Which solvable potential comes closest to a charge screened by an exponential cloud?

In the continuum in three dimensions, H = −½∇² + V(r) in atomic units, with V(r) = −(1/r + 0.05)e^(−0.1r). With n radial nodes, bound the levels (n = 0, ℓ = 1), (n = 1, ℓ = 0), (n = 0, ℓ = 2) and (n = 2, ℓ = 0) by pointwise comparison with solvable potentials. Errors, in brackets, are relative to the binding energy.

Bounds are rounded outwards (lower ones down, upper ones up). Errors and the gap come from the printed numbers.

Let U be V plus the centrifugal term. If U − W ≥ c everywhere, min–max puts each level above c plus W's level, and U − W ≤ c puts it below. Each c is proved in interval arithmetic, for rounded parameters. Only some of the forms tried are listed. On each side the last is the best, leaving aside any that barely improves on a simpler one. Errors are measured from the middle of the node count's interval.

For n = 0, ℓ = 1, U = −(1/r + 0.05)e^(−0.1r) + 1/r², and a validated node count gives −0.076826 < E < −0.076825.
- The Kratzer form, W = ½[s(s − 1)/r² − b/r], has the level ½[−b²/(2n + 2s)²]. With s = 1.71 and b = 1.44: W = 0.60705/r² − 0.72/r and U − W ≥ −0.00046, tightest at r ≈ 2.8 and ∞. Adding ½[−(1.44/3.42)²] ≈ −0.088643 gives E ≥ −0.0892 (16%).
- The Eckart form, W = ½[s(s − 1)α²/sinh²(αr) − bα coth(αr)], has the level ½[−b²/(2n + 2s)² − α²(n + s)²] if b > 2α(n + s)². With α = 0.056, s = 2 and b = 2.02: W = 0.003136/sinh²(0.056r) − 0.05656 coth(0.056r) and U − W ≥ 0.05656, tightest at r = ∞. Adding ½[−(2.02/4)² − 0.112²] ≈ −0.133785 gives E ≥ −0.07723 (0.53%).
- Coulomb, with s = 2 and b = 1.98: W = 1/r² − 0.99/r and U − W ≤ 0.046427, tightest at r ≈ 4.4. Adding ½[−(1.98/4)²] ≈ −0.122513 gives E ≤ −0.07608 (0.97%).
- Eckart, with α = 0.049, s = 2.01 and b = 2.02: W = 0.00243713505/sinh²(0.049r) − 0.04949 coth(0.049r) and U − W ≤ 0.054628, tightest at r ≈ 6.2. Adding ½[−(2.02/4.02)² − 0.09849²] ≈ −0.131097 gives E ≤ −0.07646 (0.48%).
- From above, the search found no gain from moving s away from 2 in the Coulomb form.
The gap is 1.0%. This is how far the two best curves lie from U:
r | 1.5 | 2.8 | 4.7 | 7.4 | 11
probability inside r | 2% | 15% | 49% | 85% | 98%
Eckart, below | 0.002559 | 0.000434 | 0.000075 | 0.000331 | 0.000654
Eckart, above | 0.002801 | 0.000475 | 0.000055 | 0.000026 | 0.000347

For n = 1, ℓ = 0, U = −(1/r + 0.05)e^(−0.1r), and a validated node count gives −0.077453 < E < −0.077452.
- Coulomb, with s = 1 and b = 2: W = −1/r and U − W ≥ 0, tightest at r = ∞. Adding ½[−(2/4)²] ≈ −0.12500 gives E ≥ −0.1250 (61%).
- Kratzer, with s = 0.91 and b = 1.82: W = −0.04095/r² − 0.91/r and U − W ≥ 0, tightest at r ≈ 0.91 and ∞. Adding ½[−(1.82/3.82)²] ≈ −0.11350 gives E ≥ −0.1135 (47%).
- Eckart, with α = 0.055, s = 1 and b = 2.02: W = −0.05555 coth(0.055r) and U − W ≥ 0.055429, tightest at r ≈ 4.7. Adding ½[−(2.02/4)² − 0.11²] ≈ −0.133563 gives E ≥ −0.07814 (0.89%).
- Coulomb, with s = 1 and b = 1.98: W = −0.99/r and U − W ≤ 0.04643, tightest at r ≈ 4.4. Adding ½[−(1.98/4)²] ≈ −0.12251 gives E ≤ −0.0760 (1.9%).
- Eckart, with α = 0.045, s = 1 and b = 2: W = −0.045 coth(0.045r) and U − W ≤ 0.051793, tightest at r ≈ 6.4. Adding ½[−(2/4)² − 0.09²] ≈ −0.129050 gives E ≤ −0.07725 (0.26%).

For n = 0, ℓ = 2, U = −(1/r + 0.05)e^(−0.1r) + 3/r², and a validated node count gives −0.0117411 < E < −0.0117410.
- Eckart, with α = 0.064, s = 3 and b = 2.08: W = 0.012288/sinh²(0.064r) − 0.06656 coth(0.064r) and U − W ≥ 0.066395, tightest at r ≈ 8.9. Adding ½[−(2.08/6)² − 0.192²] ≈ −0.078521 gives E ≥ −0.01213 (3.3%).
- Coulomb, with s = 3 and b = 1.85: W = 3/r² − 0.925/r and U − W ≤ 0.03733, tightest at r ≈ 9.7. Adding ½[−(1.85/6)²] ≈ −0.04753 gives E ≤ −0.0102 (13%).
- Eckart, with α = 0.059, s = 3.02 and b = 2.07: W = 0.0106177462/sinh²(0.059r) − 0.061065 coth(0.059r) and U − W ≤ 0.0629306, tightest at r ≈ 15. Adding ½[−(2.07/6.04)² − 0.17818²] ≈ −0.0746009 gives E ≤ −0.011670 (0.61%).

For n = 2, ℓ = 0, U = −(1/r + 0.05)e^(−0.1r), and a validated node count gives −0.014321 < E < −0.014320.
- Eckart, with α = 0.056, s = 1 and b = 2.03: W = −0.05684 coth(0.056r) and U − W ≥ 0.056572, tightest at r ≈ 6.4. Adding ½[−(2.03/6)² − 0.168²] ≈ −0.071347 gives E ≥ −0.01478 (3.2%).
- Coulomb, with s = 1 and b = 1.85: W = −0.925/r and U − W ≤ 0.03733, tightest at r ≈ 9.7. Adding ½[−(1.85/6)²] ≈ −0.04753 gives E ≤ −0.0102 (29%).
- Eckart, with α = 0.054, s = 1 and b = 2: W = −0.054 coth(0.054r) and U − W ≤ 0.054617, tightest at r ≈ 16. Adding ½[−(2/6)² − 0.162²] ≈ −0.068678 gives E ≤ −0.01406 (1.8%).

By these comparisons, the step from (n = 1, ℓ = 0) up to (n = 0, ℓ = 1) is between 0.00002 and 0.0017, which proves their order.